Where Temple's bound loses for ¹A′, ³A′ and ³A″ in He₂H³⁺ (triangle with sides R and 3R/2 at 120°, R = 1.25 bohr)

Two electrons move in the continuum around fixed nuclei: H is a distance R from He(1) and He(2) is 3R/2 from it, at an angle of 120°, where R = 1.25. In atomic units Ĥ = h₁ + h₂ + 1/r₁₂, with h = −∇²/2 − 1/r_H − 2/r_He(1) − 2/r_He(2). Energies omit the nuclear repulsion, 2/1.25 + 4/1.875 + 2/2.7243 ≈ 4.467. The point group is Cs, with H at (1.52, 0, 0), He(1) at (0.39, −0.53, 0) and He(2) at (−1.15, 0.53, 0). In each of the sectors ¹A′ (totally symmetric), ³A′ and ³A″ (transforming like z), the levels are E₀ ≤ E₁ ≤ …, with each multiplet counted once. How is a trial function's residual spread over kinetic energy, and what does weighting it gain?

Bounds are rounded outwards (lower ones and ρ down, upper ones up), and gaps and percentages come from the printed numbers. Gaps, w and w·m are rounded up, and shares of ‖r‖² down.

Certified lower bounds on the levels of h include −3.949 (1a′), −3.335 (2a′), −2.191 (3a′), −1.913 (1a″), −1.779 (4a′) and −1.350 (2a″). Their sums bound the levels of Ĥ, as the repulsion is positive. Bazley's projection, 1/r₁₂ ≥ (Q r₁₂ Q)⁻¹ with Q spanned by the pairs of 43 orbitals, restores part of it:

sector | some low configurations without repulsion | Bazley's E₀ ≥ | Bazley's E₁ ≥
¹A′ | (1a′)² −7.898, 1a′ 2a′ −7.284, (2a′)² −6.670 | −7.030 | −6.413
³A′ | 1a′ 2a′ −7.284, 1a′ 3a′ −6.140, 1a′ 4a′ −5.728 | −6.761 | −5.573
³A″ | 1a′ 1a″ −5.862, 1a′ 2a″ −5.299, 2a′ 1a″ −5.248 | −5.325 | −4.880

For a normalized ψ of K symmetrized correlated Gaussians, λ = ⟨Ĥ⟩ is an upper bound and r = (Ĥ − λ)ψ is the residual. If λ < ρ ≤ E₁, then (Ĥ − E₀)(Ĥ − ρ) ≥ 0, which gives Temple's E₀ ≥ λ − ‖r‖²/(ρ − λ). Even with half its kinetic energy, h is certified to stay above −6.3. So with T the electrons' kinetic energy and any s > 0, Ĥ + c ≥ (T + s)/2 for c = 12.6 + s/2. Dividing the product by Ĥ + c discounts the residual's short wavelengths, and gives the weighted bound E₀ ≥ λ − μ(ρ + c)/(ρ − λ) for a certified μ ≥ 2⟨r|(T + s)⁻¹|r⟩. Both norms are rounded up far enough to cover the rounding of λ.

Both norms come from m(t) = ⟨r|exp(−tT)|r⟩, in which kinetic energies above about 1/t are damped: ‖r‖² = m(0), and μ must be at least 2∫exp(−st)m(t)dt over t > 0. That integrand is convex, so trapezoids overestimate it, and any μ ≥ Σ w·m will do. The weight w is exp(−st) times the lengths of the intervals beside t, with 2/s for the unbounded one. Each sector's first table has m for several bases, and that sum for the largest, all rounded up. Its second compares some smaller bases' gaps with their error, estimated by the height δ of their λ above the best one.

¹A′ has ρ = −6.413, s = 2 and c = 13.6:

t | m, K = 16 | m, K = 64 | m, K = 256 | w | w·m
0 | 3.97 | 0.847 | 0.148 | 5.00×10⁻⁶ | 7.40×10⁻⁷
5×10⁻⁶ | not computed | not computed | 0.0156 | 2.00×10⁻⁵ | 3.12×10⁻⁷
2×10⁻⁵ | not computed | not computed | 0.00589 | 9.50×10⁻⁵ | 5.60×10⁻⁷
0.0001 | not computed | 0.132 | 0.00181 | 0.000480 | 8.69×10⁻⁷
0.0005 | 1.63 | 0.0521 | 0.000539 | 0.00190 | 1.03×10⁻⁶
0.002 | 0.722 | 0.0207 | 0.000197 | 0.00947 | 1.87×10⁻⁶
0.01 | 0.212 | 0.00532 | 5.85×10⁻⁵ | 0.0471 | 2.76×10⁻⁶
0.05 | 0.0459 | 0.00111 | 1.25×10⁻⁵ | 0.172 | 2.15×10⁻⁶
0.2 | 0.00807 | 0.000175 | 1.82×10⁻⁶ | 0.637 | 1.16×10⁻⁶
1 | 0.000707 | 1.06×10⁻⁵ | 1.21×10⁻⁷ | 0.244 | 2.96×10⁻⁸

The sum is at most 1.15×10⁻⁵. With μ = 1.15×10⁻⁵ and λ = −6.996431 the gap is 1.15×10⁻⁵·7.187/0.583431 ≤ 0.000142, against Temple's 0.148/0.583431 ≤ 0.254. So E₀ ∈ [−6.996573, −6.996431].

K | λ | δ | ‖r‖² | μ | Temple gap/δ | weighted gap/δ
2 | −6.596 | 0.400 | 8.24 | 0.671 | 113 | 66
4 | −6.847 | 0.149 | 8.03 | 0.275 | 124 | 31
8 | −6.944 | 0.0524 | 5.46 | 0.104 | 196 | 27
16 | −6.981 | 0.0154 | 3.97 | 0.0353 | 454 | 29
32 | −6.9938 | 0.00263 | 1.98 | 0.00683 | 1296 | 32

³A′ has ρ = −5.573, s = 2 and c = 13.6:

t | m, K = 16 | m, K = 64 | m, K = 256 | w | w·m
0 | 3.46 | 0.718 | 0.130 | 5.00×10⁻⁶ | 6.50×10⁻⁷
5×10⁻⁶ | not computed | not computed | 0.00665 | 2.00×10⁻⁵ | 1.33×10⁻⁷
2×10⁻⁵ | not computed | 0.183 | 0.00245 | 9.50×10⁻⁵ | 2.33×10⁻⁷
0.0001 | not computed | 0.0578 | 0.000752 | 0.000480 | 3.61×10⁻⁷
0.0005 | 0.911 | 0.0187 | 0.000255 | 0.00190 | 4.85×10⁻⁷
0.002 | 0.289 | 0.00640 | 9.91×10⁻⁵ | 0.00947 | 9.39×10⁻⁷
0.01 | 0.0784 | 0.00184 | 2.76×10⁻⁵ | 0.0471 | 1.30×10⁻⁶
0.05 | 0.0196 | 0.000452 | 4.72×10⁻⁶ | 0.172 | 8.12×10⁻⁷
0.2 | 0.00320 | 7.59×10⁻⁵ | 5.84×10⁻⁷ | 0.637 | 3.73×10⁻⁷
1 | 0.000163 | 4.60×10⁻⁶ | 2.95×10⁻⁸ | 0.244 | 7.20×10⁻⁹

The sum is at most 5.30×10⁻⁶. With μ = 5.30×10⁻⁶ and λ = −6.7464009 the gap is 5.30×10⁻⁶·8.027/1.1734009 ≤ 0.0000363, against Temple's 0.130/1.1734009 ≤ 0.111. So E₀ ∈ [−6.7464372, −6.7464009].

K | λ | δ | ‖r‖² | μ | Temple gap/δ | weighted gap/δ
2 | −6.382 | 0.364 | 9.65 | 0.577 | 33 | 16
4 | −6.649 | 0.0974 | 7.96 | 0.184 | 76 | 14
8 | −6.719 | 0.0274 | 5.44 | 0.0538 | 173 | 14
32 | −6.7451 | 0.00130 | 1.57 | 0.00281 | 1030 | 15
64 | −6.74625 | 0.000151 | 0.718 | 0.000371 | 4053 | 17

³A″ has ρ = −4.88, s = 2 and c = 13.6:

t | m, K = 16 | m, K = 64 | m, K = 256 | w | w·m
0 | 1.43 | 0.488 | 0.0986 | 2.00×10⁻⁵ | 1.98×10⁻⁶
2×10⁻⁵ | not computed | not computed | 0.0103 | 0.000100 | 1.03×10⁻⁶
0.0001 | not computed | 0.0819 | 0.00404 | 0.000480 | 1.94×10⁻⁶
0.0005 | 0.388 | 0.0332 | 0.00150 | 0.00190 | 2.85×10⁻⁶
0.002 | 0.177 | 0.0138 | 0.000592 | 0.00947 | 5.61×10⁻⁶
0.01 | 0.0713 | 0.00453 | 0.000203 | 0.0471 | 9.57×10⁻⁶
0.05 | 0.0230 | 0.00122 | 5.52×10⁻⁵ | 0.172 | 9.50×10⁻⁶
0.2 | 0.00564 | 0.000227 | 1.03×10⁻⁵ | 0.637 | 6.57×10⁻⁶
1 | 0.000393 | 1.45×10⁻⁵ | 6.81×10⁻⁷ | 0.244 | 1.67×10⁻⁷

The sum is at most 3.93×10⁻⁵. With μ = 3.93×10⁻⁵ and λ = −5.313773 the gap is 3.93×10⁻⁵·8.72/0.433773 ≤ 0.000791, against Temple's 0.0986/0.433773 ≤ 0.228. So E₀ ∈ [−5.314564, −5.313773].

K | λ | δ | ‖r‖² | μ | Temple gap/δ | weighted gap/δ
1 | −4.924 | 0.390 | 4.28 | 0.505 | 249 | 257
2 | −5.144 | 0.170 | 4.44 | 0.199 | 99 | 39
4 | −5.233 | 0.0808 | 3.17 | 0.110 | 111 | 34
8 | −5.286 | 0.0278 | 2.97 | 0.0517 | 263 | 40

At most 2.72 m(t) of ‖r‖² can lie at kinetic energies T < 1/t, so the rest lies higher. That share is shown for the largest basis, using a lower bound on its ‖r‖². The table also gives the factors by which the error and the two norms fall as K grows, and the enclosure's width relative to the ionization energy (the ion's ground energy, from a separate trial function, less this level's upper bound: −3.944 + 6.996 = 3.052 for ¹A′, −3.944 + 6.746 = 2.802 for ³A′, −3.944 + 5.313 = 1.369 for ³A″).

sector | share of ‖r‖² | K | δ falls by | μ by | ‖r‖² by | width | seconds for the largest basis
¹A′ | 1 − 2.72·0.0156/0.147 ≥ 71% at T > 200000 | 8 → 32 | 20 | 15 | 2.8 | 0.0047% | 26
³A′ | 1 − 2.72·0.00665/0.129 ≥ 85% at T > 200000 | 8 → 64 | 181 | 145 | 7.6 | 0.0013% | 24
³A″ | 1 − 2.72·0.0103/0.0983 ≥ 71% at T > 50000 | 2 → 8 | 6.1 | 3.8 | 1.5 | 0.058% | 36